LiH³⁺ at a bond length of 0.6 in a trap: a short moment bootstrap, with its complete proof

An electron moves around two fixed nuclei on the z axis: A, of charge 3, at z = −0.3, and B, of charge 1, at z = 0.3. Its distances are a from A, b from B and r from the origin. A harmonic trap of frequency 8 is centred on the origin. E is the ground-state energy. In atomic units, without the constant Coulomb energy between A and B,
  H = −∇²/2 + V, with V = −3/a − 1/b + 32r².
A large variational calculation gives a computed E, which guides the searches but is not used in the proofs. The task is to bound E from both sides without a basis set, by a proof that can be checked by hand.

Use the prolate spheroidal coordinates λ = 5(a + b)/3 and μ = 5(a − b)/3, and let p = λ² − μ², so that λ ≥ 1, −1 ≤ μ ≤ 1 and V = 72(−1 + λ² + μ²)/25 − 40λ/(3p) + 20μ/(3p). The lowest state is unique and has no nodes, so it is a function of λ and μ. With Δ = ∇²,
  |∇λ|² = 100(λ² − 1)/(9p), |∇μ|² = 100(1 − μ²)/(9p), ∇λ·∇μ = 0, Δλ = 200λ/(9p), Δμ = −200μ/(9p).

Let ψ be the lowest state, ⟨X⟩ the mean of X with weight |ψ|², and g = ∇ ln ψ. For any function f, ⟨f(H − E)⟩ = 0, which after integrating by parts reads
  ⟨f|g|²/2 + f(V − E) − Δf/4⟩ = 0.
For any vector field Y, integrating by parts gives
  ⟨Y·g + div Y/2⟩ = 0,
where div(h∇v) = ∇h·∇v + hΔv. Here Y and ∇f must stay bounded near the charges, have no jumps, and grow at most like a power, so that no boundary term is left. The bootstrap keeps a few of these identities, forgets that they come from a wave function, and allows any probability distribution of the configuration and of g that satisfies them. The bound is the lowest energy of any allowed distribution. An identity that this distribution already satisfies can't improve it alone. One that it violates may not either, if other distributions tie with it. To prove a bound, add the identities with multipliers, so that f and Y become sums. Completing the square in g gives
  ⟨f(V − E) − Δf/4 + div Y/2 − |Y|²/(2f)⟩ ≤ 0, provided that f ≥ 0.
So if the function in these brackets is nowhere negative with E₀ in place of E, then (E − E₀)⟨f⟩ ≥ 0, and E ≥ E₀. “Proved” means that this was verified rigorously for all configurations by Bernstein subdivision. Proved bounds are rounded outwards. Limits are for ε → 0⁺, and a vanishing probability can still add to a mean that is large there. The distributions are rounded, so they meet even the kept identities only to within about 3% of their terms.

Each round scans a list of 18 simple identities for single additions, taking each f with its matching Y. It also looks for groups, by adding all the identities up to some degree and, if they gain, dropping the least useful in turn. It sets aside additions that gain too little, are numerically doubtful, or would bring more than 6 new identities or 10 in all. Of the rest it keeps the one with the largest estimate of ln(old gap/new gap)/(n + 1), even if another has a better bound. Here n is the number of identities added, and the gap is to the computed E. Any other additions shown are picked afterwards, and only if their bounds are worse and don't nearly tie. The tests on the distributions also come afterwards, and play no part in the choice.

Start with (1) and (2):
  (1) f = 1: ⟨|g|²⟩/2 + 72⟨−1 + λ² + μ²⟩/25 − 40⟨λ/p⟩/3 + 20⟨μ/p⟩/3 − E = 0.
  (2) Y = ∇λ: ⟨∇λ·g⟩ + 100⟨λ/p⟩/9 = 0.
With f = 1 and Y = 1.9∇λ, E ≥ −10.2 is proved.
The allowed distribution with the lowest energy is about this one (computed), which no wave function has:
  probability 1 at λ = 1.3, μ = −1 (on the axis, 0.090 from A), with g = −1.9∇λ

Round 1. Some of the candidate identities, tested on this distribution with E = −10.2:
  (3) Y = λ∇λ: ⟨λ∇λ·g⟩ + 50⟨λ²/p⟩/3 − 50⟨1/p⟩/9 = 0.
    Here the left side is −27.4 + 40.8 − 8.1 ≈ 5.3.
  (4) Y = ∇μ: ⟨∇μ·g⟩ − 100⟨μ/p⟩/9 = 0.
    Here the left side is 0 + 16.1 ≈ 16.1.
  (5) f = μ: ⟨μ|g|²⟩/2 + 50⟨μ/p⟩/9 − 40⟨λμ/p⟩/3 + 20⟨μ²/p⟩/3 + 72⟨μ(−1 + λ² + μ²)⟩/25 − E⟨μ⟩ = 0.
    Here the left side is −20.1 − 8.1 + 25.1 + 9.7 − 4.9 − 10.2 ≈ −8.5.
  (6) Y = μ∇λ: ⟨μ∇λ·g⟩ + 100⟨λμ/p⟩/9 = 0.
    Here the left side is 21.1 − 20.9 ≈ 0.2.
Adding identities to those kept so far would give (computed):
  (3): E ≥ −8.2
  (4): E ≥ −2.0
  (5) and (6): E ≥ −7.1
  (3) and (4): E ≥ −0.2
  (6): no gain (meaning under about 1% of what is left to gain)
Keep (3) and (4). The optimum is near f = 1 and Y = (0.754 + 0.554λ)∇λ + 0.493∇μ.
The search goes on, and adds identities in two more rounds. A short proof is then sought for each round in turn, from the last back, and this is the latest round that gives one. The best bound proved along the way, by Bernstein subdivision, is E ≥ −0.02, with f = 1 + 0.0072λ² and Y = (0.813 + 0.444λ + 0.06λ²)∇λ + (0.527 + 0.098μ + 0.08μ²)∇μ.

No short proof is found for E₀ = −0.3, so settle for E₀ = −0.4. Try larger and larger scales for the multipliers, rounding them to whole numbers one at a time and optimizing the rest again. The shortest proof found has f = 50 and Y = (39 + 27λ)∇λ + 25∇μ. Then
  Δf = 0
  div Y = −100(27 − 78λ + 50μ − 81λ²)/(9p)
  |Y|² = 100(39 + 27λ)²(λ² − 1)/(9p) + 62500(1 − μ²)/(9p)
  U = f(V − E₀) − Δf/4 + div Y/2 = −2(25(27 + 42λ − 10μ − 81λ²) + 18p(31 − 36λ² − 36μ²))/(9p)
No term of f is negative, so it remains to show that 2fU ≥ |Y|². Multiply by D = 9(λ² − μ²), which is positive:
  2DU = −2700 − 4200λ + 1000μ + 5868λ² + 2232μ² + 2592λ⁴ − 2592μ⁴
  D|Y|² = −89600 − 210600λ + 79200λ² − 62500μ² + 210600λ³ + 72900λ⁴
  N = D(2fU − |Y|²) = −45400 + 600λ + 50000μ + 214200λ² + 174100μ² − 210600λ³ + 56700λ⁴ − 129600μ⁴
N/(Df²) is lowest near λ = 1.7, μ = −0.15, so try simple squares, including some that are small there, along with factors that can't be negative in any configuration, and choose among them by linear programming:
  N = 6250(1 + 6μ)²(1 − μ²)/3 + 2570λ(5 − 3λ)²(λ − 1) + 1530λ²(5 − 3λ)² + 2160(5 − 3λ)²(λ² − 1) + 60850μ²(1 − μ²) + 6250(1 + μ)⁴ + 800/3 + 50λ + 40λ² + 8500μ²/3 + 330λ³ + 360λ⁴
In the final forms, every term is a product of squares and of factors that are nonnegative in the allowed ranges, so N ≥ 0 everywhere, and E ≥ −0.4.

For an upper bound, try ψ = P exp(−S), with S = αλ and P a polynomial. With the parameters optimized (computed), a constant polynomial gives 1.267. Add up to three more terms, one at a time, for as long as each closes at least 5% of the gap to the computed E and leaves the working short.
For the first of them, 11 candidates are tried. The best, and a few of those that do clearly worse, would give:
  μ: 0.440
  μ³: 0.854
  λ²: 1.026
  λ²μ²: 1.247
  μ²: 1.262
Keep μ.
The other 10 are tried for the next term, and are listed in the same way:
  λμ²: 0.429
  μ³: 0.440
  (1 − μ²)(λ² − 1): 0.390
  λ³: 0.332
Keep λ³.
The other nine are tried for the next term, and are listed in the same way:
  μ⁴: 0.321
  λμ²: 0.318
  λ: 0.259
Keep λ.

Take S = 11λ/6 and P = 10 − 12μ − λ³ + 13λ. By the variational principle E ≤ ⟨WP² + |∇P|²/2⟩/⟨P²⟩, where ⟨X⟩ is now the mean of X with weight exp(−2S). Here
  W = V + ΔS/2 − |∇S|²/2 = 3025/(162p) − 72/25 + 190λ/(27p) + 20μ/(3p) − 3025λ²/(162p) + 72λ²/25 + 72μ²/25
  P² = 100 + 260λ − 240μ + 169λ² − 312λμ + 144μ² − 20λ³ − 26λ⁴ + 24λ³μ + λ⁶
  |∇P|²/2 = −50(25 − 247λ² + 144μ² + 87λ⁴ − 9λ⁶)/(9p)
The volume element is proportional to λ² − μ², with μ from −1 to 1 and λ from 1 to ∞. Every integrand is then a polynomial times exp(−kλ), and the integrals Aₙ of λⁿ exp(−kλ) obey Aₙ = A₀ + nAₙ₋₁/k.
With the exact means, ⟨P²⟩ ≈ 666.9 and ⟨WP² + |∇P|²/2⟩ ≈ 175.7, which proves E ≤ 0.264.

Together, −0.4 ≤ E ≤ 0.264, a window of 0.664.